Bounds on the spin states of two spin-1 ions joined by two ligands at 95°

The cluster has eight orbitals and 12 electrons, with model parameters in eV:
- ions A and B: orbitals d₁ and d₂ at ε = −12; U = 8, J = 1
- ligands L and M: orbitals x and y at ε = −6; U = 3, J = 0.6
Each atom has Σ εᵢnᵢ + U Σ nᵢ↑nᵢ↓, plus Kanamori's (U − 5J/2)nᵢnⱼ − 2J Sᵢ·Sⱼ + J(c†ᵢ↑c†ᵢ↓cⱼ↓cⱼ↑ + h.c.) for each pair of its orbitals. The hopping −t Σσ (c†ᵢσ cⱼσ + h.c.) has t = 0.59 for A(d₁)–L(x) and A(d₁)–M(x); t = −0.59 for B(d₁)–L(x) and B(d₁)–M(x); t = 0.54 for A(d₁)–L(y), B(d₁)–L(y), A(d₁)–M(y) and B(d₁)–M(y); t = 0.1 for A(d₁)–B(d₁).

E(S) is this finite model's lowest energy with total spin S, measured from −62 eV, the rounded minimum without hopping. Which spin is lowest, and how much of the Hilbert space does a proof need?

Bounds are rounded outwards (lower ones down, upper ones up, after a tiny safety margin that can shift even round values). Differences and percentages come from the printed numbers.

Write n(s) for an atom with n electrons and spin s. The atomic multiplets used below are
- A and B: 1(1/2) at −12; 2(1) at −19; 2(0) at −17; 3(1/2) at −17
- L and M: 2(1) at −10.8; 2(0) at −9.6 and −8.4; 3(1/2) at −12; 4(0) at −12

Sort the states of spin S into classes by the multiplet on each atom, merging classes that differ by a symmetry of the bond pattern. If a state's parts have lengths xₖ, then ⟨H⟩ ≥ Σ fₖxₖ² − 2Σ τₖₗxₖxₗ, where fₖ is class k's atomic energy and τₖₗ, for l < k, is the norm of the hopping between two classes. So this comparison matrix's lowest eigenvalue bounds E(S) from below. H also conserves the parity of the electron count in each of {A(d₁), L(x), L(y), M(x), M(y), B(d₁)}, A(d₂) and B(d₂), so each parity sector can have its own matrix, and E(S) is at least the least of their bounds. Numerically a lowest state lies in (even, odd, odd) for S = 0, 1 and 2. There the matrix has nine classes for S = 0, nine classes for S = 1 and four classes for S = 2. Hopping within a class lowers f by the amount shown.

class | A L M B | f | τ to earlier rows, S = 0 | τ to earlier rows, S = 1 | τ to earlier rows, S = 2 | x² at the bound, S = 0 | true weight
1 | 2(1) 4(0) 4(0) 2(1) | 0 | – | – | – | 0.625 | 0.702
2 | 2(1) 4(0) 4(0) 2(0) | 2 | no such state | – | no such state | – | –
3 | 3(1/2) 4(0) 3(1/2) 2(1) | 2 | 1.60 to 1, 0.0500 within | 1.60 to 1, 1.13 to 2, 0.100 within | 1.60 to 1, 0.100 within | 0.319 | 0.276
4 | 2(0) 4(0) 4(0) 2(0) | 4 | – | no such state | no such state | 0.001 | <10⁻⁵
5 | 3(1/2) 3(1/2) 3(1/2) 3(1/2) | 4 | 1.14 to 3 | 1.16 to 3 | 1.18 to 3 | 0.021 | 0.014
6 | 3(1/2) 4(0) 3(1/2) 2(0) | 4 | 0.0866 to 3, 1.60 to 4, 1.14 to 5, 0.0500 within | 1.13 to 2, 0.0866 to 3, 0.982 to 5, 0.0500 within | no such state | 0.009 | 0.0003
7 | 3(1/2) 4(0) 2(1) 3(1/2) | 5.2 | 0.566 to 3, 0.980 to 6 | 0.980 to 3, 0.800 to 6 | 1.13 to 3 | 0.004 | 0.002
8 | 3(1/2) 4(0) 2(0) 3(1/2) | 6.4 | 0.980 to 3, 0.566 to 6 | 0.980 to 3, 0.566 to 6 | no such state | 0.006 | 0.005
9 | 3(1/2) 4(0) 2(0) 3(1/2) | 7.6 | 0.980 to 3, 0.566 to 6 | 0.980 to 3, 0.566 to 6 | no such state | 0.005 | 0.00009
10 | 3(1/2) 4(0) 4(0) 1(1/2) | 9 | 0.173 to 1, 1.39 to 3, 0.100 to 4, 0.800 to 6 | 0.141 to 1, 0.141 to 2, 1.39 to 3, 0.800 to 6 | no such state | 0.010 | 0.0007

With their entries unrounded, the matrices' lowest eigenvalues are at least −1.1639, −1.4064 and −1.0405. Next, keep all states below a cut in f. Alone they give an upper bound. Keeping their coupling to the rest, whose own block is replaced by floors from its comparison matrix, gives a lower bound. For S = 0 the cuts keep 1, 17, 93 and 154 of 336 states. The last row is a verified diagonalization, and the others took 1.1 s in all.

method | E(0) | E(1) | E(2)
classes by charge alone | ≥ −2.0273 | ≥ −1.6814 | ≥ −1.1091
classes by multiplet | ≥ −1.3254 | ≥ −1.7328 | ≥ −1.1091
classes by multiplet and parity | ≥ −1.1639 | ≥ −1.4064 | ≥ −1.0405
cut at 1 eV | [−1.164, 0.001] | [−1.407, 0.001] | [−1.041, 0.001]
cut at 3 eV | [−1.164, −0.887] | [−1.032, −0.886] | [−1.005, −0.885]
cut at 6 eV | [−1.0081, −0.9667] | [−1.0068, −0.9796] | [−1.0042, −1.0041]
cut at 10 eV | [−1.0081, −1.0080] | [−1.0068, −1.0067] | [−1.0042, −1.0041]
all states | [−1.00805, −1.00804] | [−1.00676, −1.00675] | [−1.00418, −1.00417]

For S = 0 the multiplet bound in the sector shown misses the last row's upper end by 0.15586 eV, or 15% of |E(0)|, which measures the gain from hopping. Making the true state's couplings between classes all negative changes nothing, so the slack comes from its parts not attaining the norms and floors. Finer classes needn't help: for S = 1, splitting the charge classes by multiplet lowers the bound. The ground state is a singlet, and the triplet is 1.28 to 1.30 meV higher. Given its upper bound, the rows down to the cut at 6 eV already exclude the other spins shown. Comparing the bounds by multiplet and parity with each other would wrongly favour S = 1. Successive intervals from S = 0 are in the ratio 1 : 2.00, where a Heisenberg coupling gives 1 : 2 and pure double exchange gives equal ones.

With every hopping scaled, the bound by multiplet and parity and a numerical eigenvector give these brackets.

factor | E(0) | E(1) | E(2) | width/|E(0)|
0.25 | [−0.0804, −0.0785] | [−0.0826, −0.0783] | [−0.0793, −0.0781] | 2.4%
0.5 | [−0.315, −0.296] | [−0.345, −0.296] | [−0.3027, −0.2952] | 6.4%
1.5 | [−2.374, −1.915] | [−2.909, −1.912] | [−1.981, −1.906] | 24%
2 | [−3.797, −2.918] | [−4.695, −2.911] | [−3.014, −2.898] | 30%